Effective mass along ∇z from the ground state's density, in a tetragonal lattice with space group P4₃

In the infinite continuum, H = −∇² + (∇²√ρ)/√ρ has ground state √ρ, where

ρ = 1 − 0.4 C₁ − 0.4 C₂
C₁ = sin x sin z + sin y cos z
C₂ = sin(x + y) sin z − sin(x − y) cos z

The coordinates are the phases of the reciprocal basis vectors, in which ∇² = ∂x² + ∂y² + 0.25∂z². For small k along ∇z the lowest band is φ|k|². Bound φ = m/m*, which is also a mean-field condensate's superfluid fraction at this density.

Bounds and percentage ranges are rounded outwards (lower limits down, upper ones up). Percentages come from the printed numbers.

For periodic u, the state √ρ exp(iκ(z + u)) has energy κ²J, where J = ⟨ρ|∇(z + u)|²⟩ is a mean over the cell. The best u is exact to order κ², so φ = min J/0.25. Subdividing the cell proves 0.06 ≤ ρ ≤ 1.94, so φ ≥ 0.06. By Cauchy–Schwarz, any conserved current also gives a lower bound. A uniform one gives φ ≥ 1/⟨1/ρ⟩ ≥ 0.76, and straight streamlines (Leggett) the mean of each line's harmonic mean, φ ≥ 0.80. At fixed z, ρ averages to 1, so no u(z) improves on φ ≤ 1.

Any u has a residual r = ∇·ρ∇(z + u), and correcting it would lower J by exactly ⟨r (−∇·ρ∇)⁻¹ r⟩. Replacing ρ there by its extremes puts the minimum between J − R/0.06 and J − R/1.94, where R = ⟨r (−∇²)⁻¹ r⟩. These twelve waves are needed, with −∇²f = tf:

wave | t | mean square
f₁ = sin x cos z − sin y sin z | 1.25 | 1/2
f₂ = sin(x + y) cos z + sin(x − y) sin z | 2.25 | 1/2
f₃ = cos x + cos y | 1 | 1
f₄ = cos x cos 2z − cos y cos 2z | 2 | 1/2
f₅ = cos x sin 2z − cos y sin 2z | 2 | 1/2
f₆ = sin x sin y cos 2z | 3 | 1/8
f₇ = cos 2x cos 2z − cos 2y cos 2z | 5 | 1/2
f₈ = cos 2x sin 2z − cos 2y sin 2z | 5 | 1/2
f₉ = cos(2x − y) + cos(x + 2y) | 5 | 1
f₁₀ = cos(2x + y) sin 2z − cos(x − 2y) sin 2z | 6 | 1/2
f₁₁ = cos(2x − y) cos 2z − cos(x + 2y) cos 2z | 6 | 1/2
f₁₂ = sin 2x sin 2y sin 2z | 9 | 1/8

∇z·∇C₁ = 0.25 f₁ and ∇z·∇C₂ = 0.25 f₂. So u = 0 has r = −0.1 f₁ − 0.1 f₂ and R = 0.1²×(1/2)/1.25 + 0.1²×(1/2)/2.25 ≈ 0.006222, giving 0.585 ≤ φ ≤ 0.988, which gains nothing from below. Next vary u in f₁ and f₂.

−∇·(C₁∇f₁) = (3/2) f₆ − (5/8) f₈
−∇·(C₂∇f₁) = (1/8) f₄ − (1/8) f₅ + (1/2) f₉ − (5/8) f₁₀ + (5/8) f₁₁
−∇·(C₁∇f₂) = (1/4) f₃ + (3/8) f₄ − (3/8) f₅ − (3/4) f₉ − (7/8) f₁₀ + (7/8) f₁₁
−∇·(C₂∇f₂) = (5/4) f₇ + (9/4) f₁₂

With coefficients c₁ and c₂, J = 0.25 + 0.1 c₁ + 0.1 c₂ + 0.625 c₁² + 1.125 c₂². Near its minimum, u = −0.08 f₁ − 0.044 f₂ has J ≈ 0.2438 and
r = −0.001 f₂ − 0.0044 f₃ − 0.0106 f₄ + 0.0106 f₅ − 0.048 f₆ − 0.022 f₇ + 0.02 f₈ − 0.0028 f₉ + 0.0354 f₁₀ − 0.0354 f₁₁ − 0.0396 f₁₂.
Then R ≈ 0.0004924 (its largest parts being 21% from f₁₀, 21% from f₁₁ and 19% from f₆), so 0.942 ≤ φ ≤ 0.975. The best u has the symmetry of ∇z·∇ρ, and all such waves up to a cutoff give:

symmetrized waves in u | J/0.25 ≤ | φ ≥ | φ ≤ | width/(1 − φ) | time
8 with t ≤ 2.25 | 0.975 | 0.945 | 0.974 | 105% | 2 ms
19 with t ≤ 4.25 | 0.975 | 0.950 | 0.974 | 87% | 20 ms
43 with t ≤ 7.25 | 0.9729 | 0.9679 | 0.9728 | 18% | 7 ms
97 with t ≤ 13 | 0.9726 | 0.9711 | 0.9726 | 5.4% | 35 ms
219 with t ≤ 22 | 0.97245 | 0.97216 | 0.97244 | 1.0% | 88 ms
460 with t ≤ 36.25 | 0.972418 | 0.972363 | 0.972416 | 0.19% | 0.1 s

So 1.028366 ≤ m*/m ≤ 1.028423. Second order in ρ − 1 gives 1 − 0.006222/0.25, which is provably too high, by 9.7% to 10.0% of 1 − φ. Along ∇x, φ lies in [0.9205, 0.9230], so that direction is heavier.

Changing the modulation gives:

ρ | second order | certified φ
1 − 0.2 C₁ − 0.2 C₂ | 0.9938 | [0.9936, 0.9937]
1 − 0.4 C₂ | 0.9911 | [0.9907, 0.9908]
1 − 0.4 C₁ | 0.9840 | [0.9834, 0.9835]